Completing the square for a quartic potential on the line

(a) A particle on the line has H = −d²/dx² + V with V = x⁴/2 − x²/4 − 2|x| (ħ²/2m = 1). E₀ is its lowest energy among odd states. Bound E₀ from below by factorizing H, and from above by a trial state.
(b) As in (a), with V = x⁴/2 − x² − 2|x|.
(c) As in (a), with V = x⁴/2 − 4x² − 2|x|.

Bounds are rounded outwards (lower ones down, upper ones up). Gaps, and the percentages by which bounds miss, come from the rounded numbers as printed.

(a) Writing ψ = xf(|x|) makes f a radial function in 3 dimensions, with ∇²f = f″ + 2f′/x and weight x². Below, x stands for |x|.

For real W(x), integrating ‖f′ + Wf‖² by parts gives H = A†A + U, with A = d/dx + W and U = V + div W − W², where div W = W′ + 2W/x (it is enough to treat f that vanish near x = 0). As A†A ≥ 0, E₀ ≥ inf U, and a number lies under U if the difference can be written with no negative term.

With W = ax², U = (1/2 − a²)x⁴ − x²/4 + (4a − 2)x, and inf U is largest near a = 0.705. For W = x²/2,
  div W = 2x and W² = x⁴/4
  U = x⁴/4 − x²/4
  U + 1/16 = x⁴/4 − x²/4 + 1/16 = (1/4)(x² − 1/2)² ≥ 0
so E₀ ≥ −1/16 > −0.07.

Upper bound. The mean energy of any trial state is at least E₀. The state f = e^(−a²x²/2) has ⟨xⁿ⁺²⟩/⟨xⁿ⟩ = (n + 3)/(2a²) and ⟨x⟩ = 2/(√π·a), and kinetic energy 3a²/2. So ⟨H⟩ = 3a²/2 + 15/(8a⁴) − 3/(8a²) − 4/(√π·a), which has a minimum near a = 1.05, and a = 1 gives E₀ ≤ 3/2 + 15/8 − 3/8 − 4/√π = 3 − 4/√π < 0.75.

So −0.07 ≤ E₀ ≤ 0.75, a gap of 35% of the height above the bottom of the well (2.35). Numerically (uncertified) E₀ ≈ 0.576. On the same scale the lower bound misses it by 27%, and the upper by 7.4%. In the numerical state, ⟨A†A⟩ makes up 25% of E₀ + 1/16 and ⟨U + 1/16⟩ the other 75%.

(b) With W = ax², U = (1/2 − a²)x⁴ − x² + (4a − 2)x, and inf U is largest near a = 0.550. For W = x²/2,
  div W = 2x and W² = x⁴/4
  U = x⁴/4 − x²
  U + 1 = x⁴/4 − x² + 1 = (1/4)(x² − 2)² ≥ 0
so E₀ ≥ −1.

With W = bx² + ax, U = (1/2 − b²)x⁴ − 2abx³ − (a² + 1)x² + (4b − 2)x + 3a, and inf U is largest near a = −0.238 and b = 0.705. For W = 7x²/10 − 19x/80,
  div W = 14x/5 − 57/80 and W² = 49x⁴/100 − 133x³/400 + 361x²/6400
  U = x⁴/100 + 133x³/400 − 6761x²/6400 + 4x/5 − 57/80
  U + 29/40 = (x − 3/2)²(x²/100 + 29x/80 + 1/180) + 7x²/2304 + x/960 ≥ 0
so E₀ ≥ −29/40 > −0.73.

Upper bound. The state f = e^(−a²x²/2) has ⟨xⁿ⁺²⟩/⟨xⁿ⟩ = (n + 3)/(2a²) and ⟨x⟩ = 2/(√π·a), and kinetic energy 3a²/2. So ⟨H⟩ = 3a²/2 + 15/(8a⁴) − 3/(2a²) − 4/(√π·a), which has a minimum near a = 0.974, and a = 1 gives E₀ ≤ 3/2 + 15/8 − 3/2 − 4/√π = 15/8 − 4/√π < −0.38.

So −0.73 ≤ E₀ ≤ −0.38, a gap of 16% of the height above the bottom of the well (2.23). Numerically (uncertified) E₀ ≈ −0.630. On the same scale the lower bounds −1.00 and −0.73 miss it by 17% and 4.5%, and the upper by 11%. In the numerical state, and for the last W, ⟨A†A⟩ makes up 1% of E₀ + 29/40 and ⟨U + 29/40⟩ the other 99%.

(c) With W = ax², U = (1/2 − a²)x⁴ − 4x² + (4a − 2)x, and inf U is largest near a = 0.200. For W = x²/4,
  div W = x and W² = x⁴/16
  U = 7x⁴/16 − 4x² − x
  U + 34/3 = 7x⁴/16 − 4x² − x + 34/3 = (7/16)(x² − 24/5)² + (1/5)(x − 5/2)² + 1/300 ≥ 0
so E₀ ≥ −34/3 > −11.34.

With W = bx² + ax, U = (1/2 − b²)x⁴ − 2abx³ − (a² + 4)x² + (4b − 2)x + 3a, and inf U is largest near a = −1.15 and b = 0.707. For W = 2x²/3 − x,
  div W = 8x/3 − 3 and W² = 4x⁴/9 − 4x³/3 + x²
  U = x⁴/18 + 4x³/3 − 5x² + 2x/3 − 3
  U + 31/3 = x⁴/18 + 4x³/3 − 5x² + 2x/3 + 22/3 = (x − 13/6)²(x²/18 + 85x/54 + 337/216) + 37x/972 + 71/7776 ≥ 0
so E₀ ≥ −31/3 > −10.34.

Upper bound. Take f = φ = x¹¹ e^(−6x), so that f′/φ = 11/x − 6. Averaging over the normalized φ², ⟨xⁿ⁺¹⟩/⟨xⁿ⟩ = (n + 25)/12, so ⟨1/x²⟩ = 6/23, ⟨1/x⟩ = 1/2, ⟨x⟩ = 25/12, ⟨x²⟩ = 325/72 and ⟨x⁴⟩ = 2275/96. Then
  kinetic = ⟨36 − 132/x + 121/x²⟩ = 36 − 66 + 726/23 = 36/23
  potential = ⟨x⁴/2 − 4x² − 2x⟩ = 2275/192 − 325/18 − 25/6 = −5975/576
and E₀ ≤ 36/23 − 5975/576 < −8.80.

So −10.34 ≤ E₀ ≤ −8.80, a gap of 52% of the height above the bottom of the well (2.96). Numerically (uncertified) E₀ ≈ −9.154. On the same scale the lower bounds −11.34 and −10.34 miss it by 74% and 40%, and the upper by 12%. In the numerical state, and for the last W, ⟨A†A⟩ makes up 17% of E₀ + 31/3 and ⟨U + 31/3⟩ the other 83%.